A lower bound worked in full for HMgAlH, (3e, 4o)

The model geometry is planar Cs, with these bond lengths in Å: Mg–Al 2.75; Mg–H1 1.69; Al–H2 1.50. Angles: Al–Mg–H1 180°, H2–Al–Mg 138°. H is the Coulomb Hamiltonian of 3 electrons in the 4 natural orbitals of a ²A′ CASSCF/def2-SVP solution, with 12 inner orbitals (10 a′, 2 a″) kept full.

Orbitals (Cs labels; main atomic weights; outer means beyond the valence shells):
1 (a′): σ(Al–H2); H2 1s 57%, Al 3p 29%
2 (a′): on Al; Al 3p 80%, Al 3s 11%
3 (a′): σ*(Al–H2); H2 1s 38%, Al 3p 35%
4 (a″): outer

With E_pq = Σ_σ a†_pσ a_qσ, and leaving out the constant energy of the nuclei and inner orbitals, H = Σ h_pq E_pq + ½ Σ (pq|rs)(E_pq E_rs − δ_qr E_ps). The integrals below, rounded to whole millihartrees (mEh), define this finite model, whose lower bounds say nothing about the continuum. Those not related to them by permutation symmetry are zero.
h₁₁ = −1265, h₂₂ = −727, h₃₃ = −573, h₄₄ = −393, h₁₂ = −19, h₁₃ = −123, h₂₃ = −51
(11|11) = 549, (22|22) = 299, (33|33) = 518, (44|44) = 544, (11|22) = 252, (11|33) = 511, (11|44) = 524, (22|33) = 253, (22|44) = 257, (33|44) = 481
(12|12) = 14, (13|13) = 128, (14|14) = 102, (23|23) = 16, (24|24) = 6, (34|34) = 39
(11|12) = 30, (11|13) = 134, (11|23) = 37, (12|13) = 22, (12|22) = −12, (12|23) = −5, (12|33) = 31, (12|44) = 26, (13|22) = −12, (13|23) = 21, (13|33) = 146, (13|44) = 103, (14|24) = 5, (14|34) = 11, (22|23) = 6, (23|33) = 33, (23|44) = 33, (24|34) = 7

Enclose its lowest doublet energy E by a trial state and a certificate short enough to check.

Energy bounds are rounded outwards (lower ones down, upper ones up), and floors on eigenvalues and the certificate's constant are rounded down. Gaps come from the printed energies.

The determinant Φ with occupations |2100⟩ has E₀ = 2h₁₁ + h₂₂ + (11|11) + 2(11|22) − (12|12) = −2218. These orthogonal functions have its spin:
E₃₁²Φ/2, with coupling to Φ (13|13) = 128, lies −2h₁₁ + 2h₃₃ − (11|11) + (33|33) − 2(11|22) + 2(22|33) + (12|12) − (23|23) = 1353 above it
E₄₁²Φ/2, with coupling to Φ (14|14) = 102, lies −2h₁₁ + 2h₄₄ − (11|11) + (44|44) − 2(11|22) + 2(22|44) + (12|12) − (24|24) = 1757 above it
E₂₁E₃₁Φ, with coupling to Φ (12|13) = 22
E₃₁E₃₂Φ, with coupling to Φ (13|23) = 21
On Φ and these, H − E₀ has the lower triangle [0; 128, 1353; 102, 39, 1757; 22, −12, 7, 980; 21, −22, 0, 5, 1219]. The coefficients 1, −0.09, −0.06, −0.02, −0.02 give E ≤ −2218 − 18.5163/1.0125 ≤ −2236.28. Full CI, which is numerically exact, gives E ≤ −2236.468, so the correlation energy E₀ − E is 18.468 mEh.

On 3 electrons, H is a sum over pairs of K = (h + h′)/2 + v, where h and h′ act on the pair's two electrons and v is their repulsion. A doublet has on average 1.5 singlet and 1.5 triplet pairs. Each costs at least K's lowest eigenvalue for its spin (the D condition). The normalized pair 11 has 2×(−1265)/2 + 549 = −716.0, and 12 has (−1265 − 727)/2 + 252 ± 14. Here are K's blocks, as rounded lower triangles, each with a floor on its eigenvalues that was proved by exact elimination.
Singlet 11, 12, 13, 22, 23, 33, 44: [−716.0; 29.0, −730.0; 102.5, 33.5, −280.0; 14.0, −30.4, −7.1, −428.0; 31.1, −78.5, 42.5, −27.6, −381.0; 128.0, 29.7, 119.5, 16.0, 10.6, −55.0; 102.0, 7.1, 15.6, 6.0, 9.9, 39.0, 151.0] ≥ −783.1
Singlet 14, 24, 34: [−203.0; 21.5, −297.0; 52.5, 14.5, 37.0] ≥ −301.8
Triplet 12, 13, 23: [−758.0; −10.5, −536.0; 68.5, 0.5, −413.0] ≥ −771.6
Triplet 14, 24, 34: [−407.0; 11.5, −309.0; 30.5, 0.5, −41.0] ≥ −410.9
So E ≥ −1.5×783.1 − 1.5×771.6 ≥ −2332.1, a gap of 518% of the correlation energy.

Holes give the Q condition. The full shell has the Fock elements F₁₁ = −1265 + 549 + 2×252 − 14 + 2×511 − 128 + 2×524 − 102 = 1614, F₂₂ = −727 + 299 + 2×252 − 14 + 2×253 − 16 + 2×257 − 6 = 1060, F₃₃ = −573 + 518 + 2×511 − 128 + 2×253 − 16 + 2×481 − 39 = 2252, F₄₄ = −393 + 544 + 2×524 − 102 + 2×257 − 6 + 2×481 − 39 = 2528, F₁₂ = 87, F₁₃ = 333 and F₂₃ = 99, and the energy tr(h + F) = 4496. Its 5 holes have −F for h and the same repulsion, and form 4 singlet and 6 triplet pairs.
Singlet 11, 12, 13, 22, 23, 33, 44: [−258.0; 11.7, −402.5; 71.8, 34.3, −327.5; 14.0, −47.7, −7.1, −231.0; 31.1, −100.3, 30.3, −26.5, −559.0; 128.0, 29.7, 88.7, 16.0, 11.7, −608.0; 102.0, 7.1, 15.6, 6.0, 9.9, 39.0, −720.0] ≥ −743.2
Singlet 14, 24, 34: [−409.5; 9.3, −634.0; 30.8, 15.3, −675.0] ≥ −682.7
Triplet 12, 13, 23: [−430.5; −9.8, −583.5; 90.3, −11.8, −591.0] ≥ −632.6
Triplet 14, 24, 34: [−613.5; −0.8, −646.0; 8.8, 1.3, −753.0] ≥ −753.6
So E ≥ 4496 − 4×743.2 − 6×753.6 = −2998.4, a gap of 4126%.

Subtracting squares first does better. Let γ_pq = ⟨E_pq⟩ and Γ_pq,rs = Σ_στ ⟨a†_pσ a†_qτ a_sτ a_rσ⟩ = Γ_qp,sr = Γ_rs,pq in a real state, so that ⟨H⟩ = Σ h_pq γ_pq + ½ Σ (pr|qs) Γ_pq,rs. ‖B‖² is ⟨B†B⟩ summed over any spin components, P†_pq = a†_p↑a†_q↓ + a†_q↑a†_p↓ (one term if p = q), and σ_pq = a†_p σ a_q with Pauli's matrices.
s₁ = ‖P†₁₁ + 0.34P†₁₂ + 0.11P†₃₃ + 0.06P†₄₄‖² = 1.2469 − 1.1156γ₁₁ − 0.1156γ₂₂ − 0.0121γ₃₃ − 0.0036γ₄₄ − 0.68γ₁₂ + 0.5Γ₁₁,₁₁ + 0.1156Γ₁₂,₁₂ + 0.1156Γ₁₂,₂₁ + 0.00605Γ₃₃,₃₃ + 0.0018Γ₄₄,₄₄ + 0.68Γ₁₁,₁₂ + 0.11Γ₁₁,₃₃ + 0.06Γ₁₁,₄₄ + 0.0748Γ₁₂,₃₃ + 0.0408Γ₁₂,₄₄ + 0.0066Γ₃₃,₄₄
s₂ = ‖σ₁₁ − 0.76σ₁₃ − 0.15σ₂₃ + 0.08σ₃₁‖² = 3.0192γ₁₁ + 1.8003γ₃₃ − 4.56γ₁₃ − 3Γ₁₁,₁₁ − 1.168Γ₁₃,₁₃ − 0.584Γ₁₃,₃₁ − 0.045Γ₂₃,₂₃ − 0.0225Γ₂₃,₃₂ + 4.08Γ₁₁,₁₃ + 0.3648Γ₁₁,₃₃ + 0.3Γ₁₂,₁₃ + 0.6Γ₁₂,₃₁ + 0.072Γ₁₂,₃₃ − 0.456Γ₁₃,₂₃ − 0.228Γ₁₃,₃₂
s₃ = ‖P†₁₁ + 0.09P†₃₃ + 0.06P†₄₄ + 0.04P†₂₃‖² = 1.0149 − γ₁₁ − 0.0016γ₂₂ − 0.0097γ₃₃ − 0.0036γ₄₄ − 0.0072γ₂₃ + 0.5Γ₁₁,₁₁ + 0.0016Γ₂₃,₂₃ + 0.0016Γ₂₃,₃₂ + 0.00405Γ₃₃,₃₃ + 0.0018Γ₄₄,₄₄ + 0.08Γ₁₁,₂₃ + 0.09Γ₁₁,₃₃ + 0.06Γ₁₁,₄₄ + 0.0072Γ₂₃,₃₃ + 0.0048Γ₂₃,₄₄ + 0.0054Γ₃₃,₄₄
s₄ = ‖σ₁₄ − 0.06σ₄₁‖² = 0.0108γ₁₁ + 3γ₄₄ − 2.0072Γ₁₄,₁₄ − 1.0036Γ₁₄,₄₁ + 0.36Γ₁₁,₄₄
s₅ = ‖σ₁₃ − 0.09σ₃₁ + 0.04σ₂₂ − 0.04σ₃₂‖² = 0.0243γ₁₁ + 0.0096γ₂₂ + 3γ₃₃ + 0.0216γ₁₂ − 2.0162Γ₁₃,₁₃ − 1.0081Γ₁₃,₃₁ − 0.0048Γ₂₂,₂₂ − 0.0032Γ₂₃,₂₃ − 0.0016Γ₂₃,₃₂ + 0.54Γ₁₁,₃₃ − 0.1456Γ₁₂,₂₃ − 0.0728Γ₁₂,₃₂ + 0.24Γ₁₂,₃₃ − 0.0144Γ₁₃,₂₃ − 0.0072Γ₁₃,₃₂ + 0.0096Γ₂₂,₂₃
s₆ = ‖P†₂₂ + 0.24P†₁₁‖² = 1.0576 − 0.0576γ₁₁ − γ₂₂ + 0.0288Γ₁₁,₁₁ + 0.5Γ₂₂,₂₂ + 0.24Γ₁₁,₂₂

In ⟨H⟩ − 115s₁ − 62s₂ − 463.9s₃ − 146.3s₄ − 55s₅ − 48.6s₆, these coefficients change:
constant: −1.2469×115 − 1.0149×463.9 − 1.0576×48.6 ≥ −665.61
γ₁₁: −1265 + 1.1156×115 − 3.0192×62 + 463.9 − 0.0108×146.3 − 0.0243×55 + 0.0576×48.6 ≈ −860.11
γ₂₂: −727 + 0.1156×115 + 0.0016×463.9 − 0.0096×55 + 48.6 ≈ −664.89
γ₃₃: −573 + 0.0121×115 − 1.8003×62 + 0.0097×463.9 − 3×55 ≈ −843.73
γ₄₄: −393 + 0.0036×115 + 0.0036×463.9 − 3×146.3 ≈ −829.82
γ₁₂: −38 + 0.68×115 − 0.0216×55 ≈ 39.01
γ₁₃: −246 + 4.56×62 = 36.72
γ₂₃: −102 + 0.0072×463.9 ≈ −98.66
Γ₁₁,₁₁: 274.5 − 0.5×115 + 3×62 − 0.5×463.9 − 0.0288×48.6 ≈ 169.65
Γ₁₂,₁₂: 252 − 0.1156×115 ≈ 238.71
Γ₁₂,₂₁: 14 − 0.1156×115 ≈ 0.71
Γ₁₃,₁₃: 511 + 1.168×62 + 2.0162×55 ≈ 694.31
Γ₁₃,₃₁: 128 + 0.584×62 + 1.0081×55 ≈ 219.65
Γ₁₄,₁₄: 524 + 2.0072×146.3 ≈ 817.65
Γ₁₄,₄₁: 102 + 1.0036×146.3 ≈ 248.83
Γ₂₂,₂₂: 149.5 + 0.0048×55 − 0.5×48.6 ≈ 125.46
Γ₂₃,₂₃: 253 + 0.045×62 − 0.0016×463.9 + 0.0032×55 ≈ 255.22
Γ₂₃,₃₂: 16 + 0.0225×62 − 0.0016×463.9 + 0.0016×55 ≈ 16.74
Γ₃₃,₃₃: 259 − 0.00605×115 − 0.00405×463.9 ≈ 256.43
Γ₄₄,₄₄: 272 − 0.0018×115 − 0.0018×463.9 ≈ 270.96
Γ₁₁,₁₂: 60 − 0.68×115 = −18.2
Γ₁₁,₁₃: 268 − 4.08×62 = 15.04
Γ₁₁,₂₂: 14 − 0.24×48.6 ≈ 2.34
Γ₁₁,₂₃: 44 − 0.08×463.9 ≈ 6.89
Γ₁₁,₃₃: 128 − 0.11×115 − 0.3648×62 − 0.09×463.9 − 0.54×55 ≈ 21.28
Γ₁₁,₄₄: 102 − 0.06×115 − 0.06×463.9 − 0.36×146.3 ≈ 14.6
Γ₁₂,₁₃: 74 − 0.3×62 = 55.4
Γ₁₂,₂₃: −10 + 0.1456×55 ≈ −1.99
Γ₁₂,₃₁: 44 − 0.6×62 = 6.8
Γ₁₂,₃₂: −24 + 0.0728×55 ≈ −20
Γ₁₂,₃₃: 42 − 0.0748×115 − 0.072×62 − 0.24×55 ≈ 15.73
Γ₁₂,₄₄: 10 − 0.0408×115 ≈ 5.31
Γ₁₃,₂₃: 62 + 0.456×62 + 0.0144×55 ≈ 91.06
Γ₁₃,₃₂: 42 + 0.228×62 + 0.0072×55 ≈ 56.53
Γ₂₂,₂₃: 12 − 0.0096×55 ≈ 11.47
Γ₂₃,₃₃: 66 − 0.0072×463.9 ≈ 62.66
Γ₂₃,₄₄: 14 − 0.0048×463.9 ≈ 11.77
Γ₃₃,₄₄: 39 − 0.0066×115 − 0.0054×463.9 ≈ 35.74
Sharing each, unrounded, among its equal moments gives new integrals, and a new K.
Singlet 11, 12, 13, 22, 23, 33, 44: [−520.81; 0.92, −523.09; 23.62, 6.44, 62.04; 2.34, −3.18, −7.07, −413.96; 4.87, −1.81, 83.55, −26.77, −482.34; 21.28, 11.13, 219.46, 16.00, 9.43, −330.88; 14.60, 3.75, 15.56, 6.00, 8.32, 35.74, −287.90] ≥ −524.26
Singlet 14, 24, 34: [221.52; 40.75, −484.35; 123.18, 15.34, −316.77] ≥ −487.16
Triplet 12, 13, 23: [−524.50; −0.36, −377.27; −0.18, 27.02, −515.83] ≥ −524.51
Triplet 14, 24, 34: [−276.14; 30.75, −496.35; 101.18, 1.34, −394.77] ≥ −502.96
So E ≥ −665.61 − 1.5×524.26 − 1.5×524.51 ≥ −2238.77, a gap of 12%, and with the short trial state −2238.77 ≤ E ≤ −2236.28.

What each square buys, with the weights optimized afresh each time:
square | E ≥ with those up to it | E ≥ with all but it
s₁ | −2314.4 | −2276.1
s₂ | −2288.4 | −2308.1
s₃ | −2243.1 | −2266.0
s₄ | −2241.2 | −2241.0
s₅ | −2240.2 | −2240.6
s₆ | −2238.8 | −2240.2

A semidefinite program over all squares of aa, a†a† and a†a (DQG) certifies −2236.802 (a gap of 1.8%, in 0.03 s). Adding T1 and T2′, the sums of two squares of cubic operators whose three-electron terms cancel, gives −2236.469 (exact but for rounding).